A sum of squares for two coupled anharmonic coordinates

(a) A particle in two dimensions has H = −∇² + V with V = 9x⁴ + x²y²/2 + 4y⁴ − xy²/4 − 4x² (ħ²/2m = 1). E₀ is its lowest energy. Enclose E₀ between a sum of squares and a Gaussian.
(b) As in (a), with V = 9x⁴ + x²y²/2 + 4y⁴ − 2xy² − 4x².
(c) As in (a), with V = 9x⁴ + x²y²/2 + 4y⁴ − 4xy² − 4x².

Bounds are rounded outwards (lower ones down, upper ones up). Gaps and percentages come from the rounded numbers as printed.

(a) For any real vector field W, H = ΣAᵢ†Aᵢ + U with Aᵢ = ∂ᵢ + Wᵢ and U = V + div W − |W|². So E₀ ≥ min U.

W = (3x/2, 3y/2) has div W = 3 and |W|² = 9x²/4 + 9y²/4, so
  U = 9x⁴ + x²y²/2 + 4y⁴ − xy²/4 − 25x²/4 − 9y²/4 + 3
    = 9(x² + y²/72 − 25/72)² + (2303/576)(y² − 695/2303)² + (1/4)(xy − y/2)² + 3y²/16 + 7143/4606
and E₀ ≥ 7143/4606 > 1.55.

Upper bound. Let ψ² be Gaussian with variances (α, β) and mean (x₀, 0), so that its kinetic energy is 1/(4α) + 1/(4β). Here ⟨V⟩ = 9x₀⁴ + 54x₀²α + 27α² + x₀²β/2 + αβ/2 + 12β² − x₀β/4 − 4x₀² − 4α. With α = 1/5, β = 1/5 and x₀ = 0, E₀ ≤ (5/4 + 5/4) + (27/25 + 1/50 + 12/25 − 4/5) = 82/25 = 3.28.

So 1.55 ≤ E₀ ≤ 3.28, a gap of 48% of the zero-point energy (3.59). Numerically (uncertified) E₀ ≈ 3.145. On the same scale the lower bound misses it by 44%, and the upper by 3.8%.

(b) W = (x, y) has div W = 2 and |W|² = x² + y², so
  U = 9x⁴ + x²y²/2 + 4y⁴ − 2xy² − 5x² − y² + 2
    = 9(x² + y²/36 − 11/36)² + (575/144)(y² − 144x/575 − 61/575)² + (287/1150)(x − 122/287)² + 307/287
and E₀ ≥ 307/287 > 1.06.

W = (x − 1/4, 3y/2) has div W = 5/2 and |W|² = x² + 9y²/4 − x/2 + 1/16, so
  U = 9x⁴ + x²y²/2 + 4y⁴ − 2xy² − 5x² − 9y²/4 + x/2 + 39/16
    = 9(x² − 11/36)² + 4(y² − x/4 − 9/32)² + x²y²/2 + (1/4)(x − 1/8)² + 1471/1152
and E₀ ≥ 1471/1152 > 1.27.

W = (3x/2 − y²/2, 3y/2) has div W = 3 and |W|² = y⁴/4 − 3xy²/2 + 9x²/4 + 9y²/4, so
  U = 9x⁴ + x²y²/2 + 15y⁴/4 − xy²/2 − 25x²/4 − 9y²/4 + 3
    = 9(x² − 25/72)² + (15/4)(y² − 11/30)² + (1/2)(xy − y/2)² + 3y²/8 + 4063/2880
and E₀ ≥ 4063/2880 > 1.41.

Upper bound. Here ⟨V⟩ = 9x₀⁴ + 54x₀²α + 27α² + x₀²β/2 + αβ/2 + 12β² − 2x₀β − 4x₀² − 4α. With α = 1/5, β = 1/5 and x₀ = 0, E₀ ≤ (5/4 + 5/4) + (27/25 + 1/50 + 12/25 − 4/5) = 82/25 = 3.28.

So 1.41 ≤ E₀ ≤ 3.28, a gap of 52% of the zero-point energy (3.62). Numerically (uncertified) E₀ ≈ 3.131. On the same scale the lower bounds 1.06, 1.27 and 1.41 miss it by 57%, 51% and 48%, and the upper by 4.1%.

(c) W = (x, y) has div W = 2 and |W|² = x² + y², so
  U = 9x⁴ + x²y²/2 + 4y⁴ − 4xy² − 5x² − y² + 2
    = 9(x² − y²/36 − 1/3)² + (575/144)(y² − 144x/575 − 156/575)² + (xy − y)² + (431/575)(x − 156/431)² + 262/431
and E₀ ≥ 262/431 > 0.60.

W = (3x/2 − 1/4, 3y/2) has div W = 3 and |W|² = 9x²/4 + 9y²/4 − 3x/4 + 1/16, so
  U = 9x⁴ + x²y²/2 + 4y⁴ − 4xy² − 25x²/4 − 9y²/4 + 3x/4 + 47/16
    = 9(x² − y²/18 − 3/8)² + (143/36)(y² − 45x/143 − 225/572)² + (3/2)(xy − y/2)² + (61/572)(x − 267/244)² + y²/8 + 3629/3904
and E₀ ≥ 3629/3904 > 0.92.

W = (2x − y², 3y/2) has div W = 7/2 and |W|² = y⁴ − 4xy² + 4x² + 9y²/4, so
  U = 9x⁴ + x²y²/2 + 3y⁴ − 8x² − 9y²/4 + 7/2
    = 9(x² − 4/9)² + 3(y² − 3/8)² + x²y²/2 + 749/576
and E₀ ≥ 749/576 > 1.30.

Upper bound. Here ⟨V⟩ = 9x₀⁴ + 54x₀²α + 27α² + x₀²β/2 + αβ/2 + 12β² − 4x₀β − 4x₀² − 4α. With α = 1/5, β = 1/5 and x₀ = 0, E₀ ≤ (5/4 + 5/4) + (27/25 + 1/50 + 12/25 − 4/5) = 82/25 = 3.28.

So 1.30 ≤ E₀ ≤ 3.28, a gap of 53% of the zero-point energy (3.75). Numerically (uncertified) E₀ ≈ 3.088. On the same scale the lower bounds 0.60, 0.92 and 1.30 miss it by 66%, 58% and 48%, and the upper by 5.1%.